A ladder of bounds on the lowest ¹Ag, ³B₂u and ³B₃u levels of H₆⁴⁺ (2 × 3 ladder, R = 3 bohr)

Two electrons move in the continuum around fixed nuclei: H(1), H(2) and H(3) are one row of a square grid of spacing R, and H(4), H(5) and H(6) lie beside them in that order, where R = 3. In atomic units Ĥ = h₁ + h₂ + 1/r₁₂, with h = −∇²/2 − 1/r_H(1) − 1/r_H(2) − 1/r_H(3) − 1/r_H(4) − 1/r_H(5) − 1/r_H(6). Energies omit the nuclear repulsion, 7·1/3 + 4·1/4.243 + 2·1/6 + 2·1/6.708 ≈ 3.908. The point group is D2h, with H(1) at (−1.50, −3.00, 0) and H(2) at (−1.50, 0, 0) and the others placed by symmetry. In each of the sectors ¹Ag (totally symmetric), ³B₂u (transforming like y) and ³B₃u (transforming like x), the levels are E₀ ≤ E₁ ≤ …, with each multiplet counted once. Enclose E₀.

Bounds are rounded outwards (lower ones and ρ down, upper ones up). Percentage gaps come from the printed numbers.

The simplest bound unites the centres. With the hydrogen-like g_A = −∇²/2 − 6/r_A, h = (1/6)g_H(1) + (1/6)g_H(2) + (1/6)g_H(3) + (1/6)g_H(4) + (1/6)g_H(5) + (1/6)g_H(6), so dropping the repulsion and filling each g's shells gives at least −36 for singlets (1s²) and −22.5 for triplets (1s 2s). The states of h below −0.683 are counted by the eigenvalues above 1 of its Birman–Schwinger kernel. Expanding that in 1710 Sturmians, with a bound on the rest, shows that eigenvalue number 34 is at most 0.992, so there are only 33: 9×ag + 5×b₃u + 5×b₂u + 3×b₁g + 4×b₁u + 3×b₃g + 3×b₂g + au. Gaussian orbitals |i⟩ approximate those. Bounds on their residuals prove h ≥ Σ eᵢ|i⟩⟨i| − 0.683(1 − P), where P projects on all 33. These are the main ones used below, with their radius about the centre of charge, their mean inverse distance from each kind of centre (which shows where they sit) and their e:

orbital | √⟨r²⟩ | ⟨1/r_H(1)⟩ | ⟨1/r_H(2)⟩ | e
1ag | 2.05 | 0.31 | 0.64 | −2.1035
1b₃u | 2.36 | 0.31 | 0.68 | −1.8527
1b₂u | 3.15 | 0.42 | 0.33 | −1.8457
2ag | 3.27 | 0.42 | 0.39 | −1.7011
1b₁g | 3.4 | 0.44 | 0.31 | −1.6014
2b₃u | 3.5 | 0.44 | 0.40 | −1.4823
2b₂u | 3.4 | 0.33 | 0.36 | −1.2192

¹Ag has 9·10/2 (ag⊗ag) + 5·6/2 (b₃u⊗b₃u) + 5·6/2 (b₂u⊗b₂u) + 3·4/2 (b₁g⊗b₁g) + 4·5/2 (b₁u⊗b₁u) + 3·4/2 (b₃g⊗b₃g) + 3·4/2 (b₂g⊗b₂g) + 1·2/2 (au⊗au) = 104 configurations. ³B₂u has 9·5 (ag⊗b₂u) + 5·3 (b₃u⊗b₁g) + 4·3 (b₁u⊗b₃g) + 3·1 (b₂g⊗au) = 75 configurations. ³B₃u has 9·5 (ag⊗b₃u) + 5·3 (b₂u⊗b₁g) + 4·3 (b₁u⊗b₂g) + 3·1 (b₃g⊗au) = 75 configurations. Without repulsion a configuration has its bare energy, the sum of its e. A state with an electron outside P is only known to lie above −2.1035 − 0.683 = −2.7865, a ceiling on every bound from these orbitals. Bazley's projection restores part of the repulsion: by Cauchy–Schwarz, 1/r₁₂ is at least the operator that is (Q r₁₂ Q)⁻¹ on a set Q of configurations and 0 elsewhere, so that replacement lowers every level.

Alone in Q, a configuration is lifted by 1/⟨r₁₂⟩, which is less than its true ⟨1/r₁₂⟩, while the others stay at their bare energies. The lowest few are:

sector | configuration | bare | ⟨r₁₂⟩ | bare + 1/⟨r₁₂⟩ | ⟨1/r₁₂⟩
¹Ag | (1ag)² | −2.1035 − 2.1035 = −4.2070 | 2.649 | −3.83 | 0.497
¹Ag | 1ag 2ag | −2.1035 − 1.7011 = −3.8046 | 3.482 | −3.52 | 0.407
¹Ag | (1b₃u)² | −1.8527 − 1.8527 = −3.7054 | 3.023 | −3.37 | 0.469
¹Ag | (1b₂u)² | −1.8457 − 1.8457 = −3.6914 | 3.990 | −3.44 | 0.371
³B₂u | 1ag 1b₂u | −2.1035 − 1.8457 = −3.9492 | 3.981 | −3.70 | 0.285
³B₂u | 1b₂u 2ag | −1.8457 − 1.7011 = −3.5468 | 5.354 | −3.36 | 0.221
³B₂u | 1b₃u 1b₁g | −1.8527 − 1.6014 = −3.4541 | 4.322 | −3.22 | 0.264
³B₂u | 1ag 2b₂u | −2.1035 − 1.2192 = −3.3227 | 3.717 | −3.05 | 0.323
³B₃u | 1ag 1b₃u | −2.1035 − 1.8527 = −3.9562 | 3.471 | −3.67 | 0.324
³B₃u | 1ag 2b₃u | −2.1035 − 1.4823 = −3.5858 | 3.782 | −3.32 | 0.304
³B₃u | 1b₃u 2ag | −1.8527 − 1.7011 = −3.5538 | 3.808 | −3.29 | 0.301
³B₃u | 1b₂u 1b₁g | −1.8457 − 1.6014 = −3.4471 | 4.700 | −3.23 | 0.257

With Q made of all configurations of the lowest orbitals (46 s in all), each sector's first two levels are bounded as follows:

orbitals | size of Q in ¹Ag | E₀ ≥ | E₁ ≥ | size of Q in ³B₂u | E₀ ≥ | E₁ ≥ | size of Q in ³B₃u | E₀ ≥ | E₁ ≥
1 | 1 | −3.8296 | −3.8046 | 0 | −3.9492 | −3.5468 | 0 | −3.9562 | −3.5858
2 | 2 | −3.8249 | −3.8046 | 0 | −3.9492 | −3.5468 | 1 | −3.6682 | −3.5858
3 | 3 | −3.8222 | −3.8046 | 1 | −3.6981 | −3.5468 | 1 | −3.6682 | −3.5858
4 | 5 | −3.8208 | −3.5213 | 2 | −3.6929 | −3.4541 | 2 | −3.6674 | −3.5858
6 | 8 | −3.8201 | −3.5203 | 4 | −3.6912 | −3.3442 | 5 | −3.6654 | −3.3343
9 | 14 | −3.8137 | −3.5157 | 8 | −3.6869 | −3.3344 | 8 | −3.6580 | −3.3327
13 | 23 | −3.8121 | −3.5150 | 15 | −3.6862 | −3.3342 | 12 | −3.6573 | −3.3326
33 | 104 | −3.8094 | −3.5103 | 75 | −3.6850 | −3.3315 | 75 | −3.6537 | −3.3272

For a normalized ψ of K symmetrized correlated Gaussians, λ = ⟨Ĥ⟩ is an upper bound and r = (Ĥ − λ)ψ is the residual. If λ < ρ ≤ E₁, then (Ĥ − E₀)(Ĥ − ρ) ≥ 0, which gives Temple's E₀ ≥ λ − ‖r‖²/(ρ − λ). Even with half its kinetic energy, h is certified to stay above −3.1. So with T the electrons' kinetic energy and any s > 0, Ĥ + c ≥ (T + s)/2 for c = 6.2 + s/2. Dividing the product by Ĥ + c discounts the residual's short wavelengths, and gives the weighted bound E₀ ≥ λ − μ(ρ + c)/(ρ − λ) for a certified μ ≥ 2⟨r|(T + s)⁻¹|r⟩. Both norms are rounded up far enough to cover the rounding of λ.

¹Ag has ρ = −3.511, s = 1 and c = 6.7:

K | λ | ‖r‖² | μ | Temple's bound | weighted bound | seconds
2 | −3.715 | 0.532 | 0.102 | −6.33 | −5.310 | 0.2
4 | −3.766 | 0.436 | 0.0518 | −5.48 | −4.414 | 0.4
8 | −3.781 | 0.330 | 0.0269 | −5.01 | −4.099 | 0.8
16 | −3.7947 | 0.203 | 0.00859 | −4.511 | −3.8913 | 2.2
32 | −3.7980 | 0.129 | 0.00208 | −4.248 | −3.8212 | 5.3
64 | −3.79876 | 0.0572 | 0.000354 | −3.998 | −3.80269 | 18
128 | −3.798884 | 0.0282 | 4.40×10⁻⁵ | −3.8969 | −3.799372 | 66

In the last row ρ − λ = 0.287884, so the weighted bound subtracts 4.40×10⁻⁵·3.189/0.287884 ≤ 0.000488.

³B₂u has ρ = −3.332, s = 1 and c = 6.7:

K | λ | ‖r‖² | μ | Temple's bound | weighted bound | seconds
2 | −3.611 | 0.527 | 0.112 | −5.50 | −4.964 | 0.2
4 | −3.649 | 0.404 | 0.0431 | −4.93 | −4.107 | 0.4
8 | −3.666 | 0.362 | 0.0228 | −4.75 | −3.896 | 0.9
16 | −3.6760 | 0.198 | 0.00665 | −4.252 | −3.7412 | 2.0
32 | −3.6785 | 0.127 | 0.00141 | −4.046 | −3.6923 | 5.5
64 | −3.67907 | 0.0558 | 0.000229 | −3.840 | −3.68130 | 17
128 | −3.679149 | 0.0255 | 3.01×10⁻⁵ | −3.7527 | −3.679442 | 65

In the last row ρ − λ = 0.347149, so the weighted bound subtracts 3.01×10⁻⁵·3.368/0.347149 ≤ 0.000293.

³B₃u has ρ = −3.328, s = 1 and c = 6.7:

K | λ | ‖r‖² | μ | Temple's bound | weighted bound | seconds
2 | −3.587 | 0.620 | 0.0787 | −5.99 | −4.612 | 0.2
4 | −3.621 | 0.456 | 0.0377 | −5.18 | −4.055 | 0.4
8 | −3.637 | 0.373 | 0.0169 | −4.85 | −3.822 | 1
16 | −3.6437 | 0.213 | 0.00543 | −4.319 | −3.7017 | 2.0
32 | −3.6458 | 0.116 | 0.00106 | −4.011 | −3.6571 | 5.5
64 | −3.64624 | 0.0502 | 0.000191 | −3.804 | −3.64827 | 18
128 | −3.646312 | 0.0248 | 2.50×10⁻⁵ | −3.7243 | −3.646577 | 66

In the last row ρ − λ = 0.318312, so the weighted bound subtracts 2.50×10⁻⁵·3.372/0.318312 ≤ 0.000265.

Here are the lower bounds together. In brackets is each one's gap to the best upper bound, relative to the ionization energy (the ion's ground energy, from a separate trial function, less this level's upper bound: −2.102 + 3.798 = 1.696 for ¹Ag, −2.102 + 3.679 = 1.577 for ³B₂u, −2.102 + 3.646 = 1.544 for ³B₃u).

method | ¹Ag | ³B₂u | ³B₃u
united centres | −36 (1899%) | −22.5 (1193%) | −22.5 (1221%)
bare | −4.2070 (24%) | −3.9492 (17%) | −3.9562 (20%)
Bazley, one configuration | −3.8296 (1.8%) | −3.6981 (1.2%) | −3.6682 (1.4%)
Bazley, 33 orbitals | −3.8094 (0.62%) | −3.6850 (0.37%) | −3.6537 (0.48%)
Temple | −3.8969 (5.8%) | −3.7527 (4.7%) | −3.7243 (5.1%)
weighted | −3.799372 (0.029%) | −3.679442 (0.019%) | −3.646577 (0.017%)
E₀ ∈ | [−3.799372, −3.798884] | [−3.679442, −3.679149] | [−3.646577, −3.646312]

³B₂u − ¹Ag is in [0.119442, 0.120223], and the first row whose bound on ³B₂u proves that order is "Bazley, one configuration". ³B₃u − ¹Ag is in [0.152307, 0.153060], and the first row whose bound on ³B₃u proves that order is "Bazley, one configuration". Adding at least 3.907 for the centres puts ¹Ag above 0.107, at least 1.107 above separated ground-state H + H + H⁺ + H⁺ + H⁺ + H⁺ (−1/2 − 1/2 = −1). Adding at least 3.907 for the centres puts ³B₂u above 0.227, at least 1.227 above separated ground-state H + H + H⁺ + H⁺ + H⁺ + H⁺. The lowest triplet is ³B₂u, as the same methods give ³B₃u ≥ −3.646577, ³Ag ≥ −3.5219, ³B₁g ≥ −3.4330 and at least −3.2081 in every other sector. The last trial functions have these means, which are not bounds (Σ runs over the electrons, and equivalent centres are averaged):

state | kinetic energy | r₁₂ | 1/r₁₂ | Σ1/r_H(1) | Σ1/r_H(2)
¹Ag | 0.803 | 3.54 | 0.339 | 0.671 | 1.128
³B₂u | 0.901 | 4.48 | 0.249 | 0.761 | 0.893
³B₃u | 1.100 | 3.83 | 0.291 | 0.641 | 1.236